The Hartree–Fock weight in MgSi⁺, from energy moments

MgSi⁺ has a bond of 2.72 Å, with z pointing from Mg to Si. Ĥ is the Coulomb Hamiltonian of 5 electrons (20 more are frozen) in 8 orbitals: 7σ² 8σ² 3π¹ of Hartree–Fock (ROHF) in cc-pVTZ, and the 5 virtual combinations closest to the ANO-RCC-MB space. Its rounded integrals define a finite-basis problem, not the continuum one. Energies are in mEh, with totals counted from E(ROHF) = −488.247 Eh. The spin-averaged Fock levels are 7σ −752 (84% on Si), 8σ −475 (51% on Si), 3π −297/−176, 9σ −195 (71% on Mg), 4π −97/−86 and 10σ 22 (64% on Mg). Percentages are uncertified weights of orbitals on atoms and, below, of vectors in excitations i → a of the ROHF determinant (only the largest are listed).

ψ is the lowest of 252 ²B₁ states (in C₂v), with energy E₀. Bound w = |⟨Φ|ψ⟩|², for the ROHF determinant Φ, from its Lanczos coefficients a_k (diagonal) and b_k, which encode its energy moments, and a sharp floor under the second level. Bounds are rounded outwards. Widths are taken from the printed bounds; other table entries, intermediate steps and diagnostics use unrounded values.

As exceptions, (V/D)², the share of the variance and the share of the slack come from the printed numbers.

The second ²B₁ level (89% 8σ → 9σ), rounded down, is β = 39. A verified Cholesky factorization of Ĥ − β plus a rank-one term proves that only ψ lies below it (this step needs the whole matrix, and is not timed below). So w is Φ's whole weight below 39. These are the heaviest excitations in ψ, each with the norm V and mean energy D of its part of ĤΦ, and the first-order weight (V/D)² (all uncertified):
excitation | coupling V | energy D | (V/D)² | weight in ψ
8σ² → 9σ² | 61 | 273 | 0.050 | 0.045
8σ → 9σ | 9 | 69 | 0.017 | 0.020
7σ 8σ → 3π 4π | 47 | 627 | 0.0056 | 0.0066
7σ² → 3π² | 55 | 705 | 0.0061 | 0.0058
8σ 3π → 9σ 4π | 29 | 428 | 0.0046 | 0.0049

Their V² make up 44% of the variance, b₁² = 149.60². With a₁ = 0, Cantelli's inequality gives w ≥ 39²/(39² + 149.60²) ≈ 0.063. Next, a₂ = 623.56, so the Ritz values are 311.78 ∓ √(311.78² + 149.60²) = −34.03 and 657.59. As E₀ is below the first, averaging (Ĥ − 657.59)² in Φ gives w ≤ (149.60² + 657.59²)/691.62² ≈ 0.951 (Gauss). For the other side, the pivots of the Lanczos matrix minus β start from d₁ = −39, with d₂ = 623.56 − 39 + 149.60²/39 = 1158.4. Closing the chain with a* = β + b₂²/d₂ = 39 + 286.80²/1158.4 = 110.0 makes β an eigenvalue, with the levels −81.4, 39 and 775.9 (Gauss–Radau) and the lowest eigenvector (1, −0.5438, 0.8150). No spectrum with these moments has less weight below β (Chebyshev–Markov–Stieltjes), so w ≥ 1/(1 + 0.5438² + 0.8150²) ≈ 0.510.

Repeating this for 10 steps (0.9 ms to find a_k and b_k), the lowest levels also enclose E₀ (Lehmann, Ritz). The last column uses the uncertified w = 0.8832:
k | a_k | b_k | d_k | a* | E₀ ≥ | E₀ ≤ | w ≥ | w ≤ | width/(1 − w)
1 | 0 | 150 | −39 | −535 | −573.9 | 0 | 0.063 | 1 | 8.0
2 | 624 | 287 | 1158 | 110 | −81.4 | −34.0 | 0.510 | 0.951 | 3.8
3 | 825 | 499 | 715 | 387 | −53.9 | −39.4 | 0.727 | 0.929 | 1.7
4 | 1201 | 771 | 814 | 769 | −48.3 | −41.3 | 0.798 | 0.916 | 1.0
5 | 1669 | 724 | 900 | 622 | −45.7 | −42.5 | 0.840 | 0.904 | 0.55
6 | 1504 | 740 | 882 | 660 | −44.6 | −43.0 | 0.862 | 0.897 | 0.30
7 | 1513 | 828 | 854 | 842 | −44.08 | −43.31 | 0.871 | 0.892 | 0.18
8 | 2002 | 905 | 1160 | 746 | −43.82 | −43.43 | 0.878 | 0.890 | 0.10
9 | 1391 | 657 | 645 | 709 | −43.72 | −43.52 | 0.8812 | 0.8874 | 0.053
10 | 1389 | 749 | 680 | 864 | −43.68 | −43.57 | 0.8824 | 0.8861 | 0.032

At k = 3, 77% of the slack is in the lower bound, whose spectrum puts 0.22 at 39. The true second level has 0.017, and the heaviest excited levels have 0.017 at 40 (89% 8σ → 9σ), 0.019 at 124 (35% 8σ → 9σ) and 0.016 at 179 (39% 8σ² → 9σ²), uncertified. Lowering β to −2 or −27 would leave w ≥ 0.428 or 0.062. Knowing E₀ = −43.65 would give Eckart's w ≥ 39/82.65 ≈ 0.471, and Gordon's w ≤ 1/(1 + (43.65/149.60)²) ≈ 0.922, and then [0.817, 0.902] at k = 2, [0.859, 0.892] at k = 3 and [0.871, 0.889] at k = 4.

Varying Mg–Si, with new orbitals each time:
Mg–Si | b₁ | a₂ | b₂ | β | w ≥ (Cantelli) | w at k = 2 | w later | heaviest excitation
2.40 Å | 150 | 665 | 315 | 50 | 0.100 | [0.554, 0.956] | [0.8933, 0.8981] at k = 9 | 3.4% 8σ² → 9σ²
2.72 Å | 150 | 624 | 287 | 39 | 0.063 | [0.510, 0.951] | [0.8824, 0.8861] at k = 10 | 4.5% 8σ² → 9σ²
3.20 Å | 149 | 576 | 252 | 24 | 0.025 | [0.442, 0.945] | [0.8659, 0.8694] at k = 11 | 5.8% 8σ² → 9σ²
3.70 Å | 148 | 548 | 230 | 13 | 0.007 | [0.378, 0.941] | [0.8581, 0.8630] at k = 11 | 5.6% 8σ² → 9σ²
4.40 Å | 146 | 528 | 216 | 0 | none | [0.268, 0.938] | [0.8670, 0.8691] at k = 12 | 3.1% 8σ² → 9σ²

So w is lower at 3.70 Å than at any other value shown.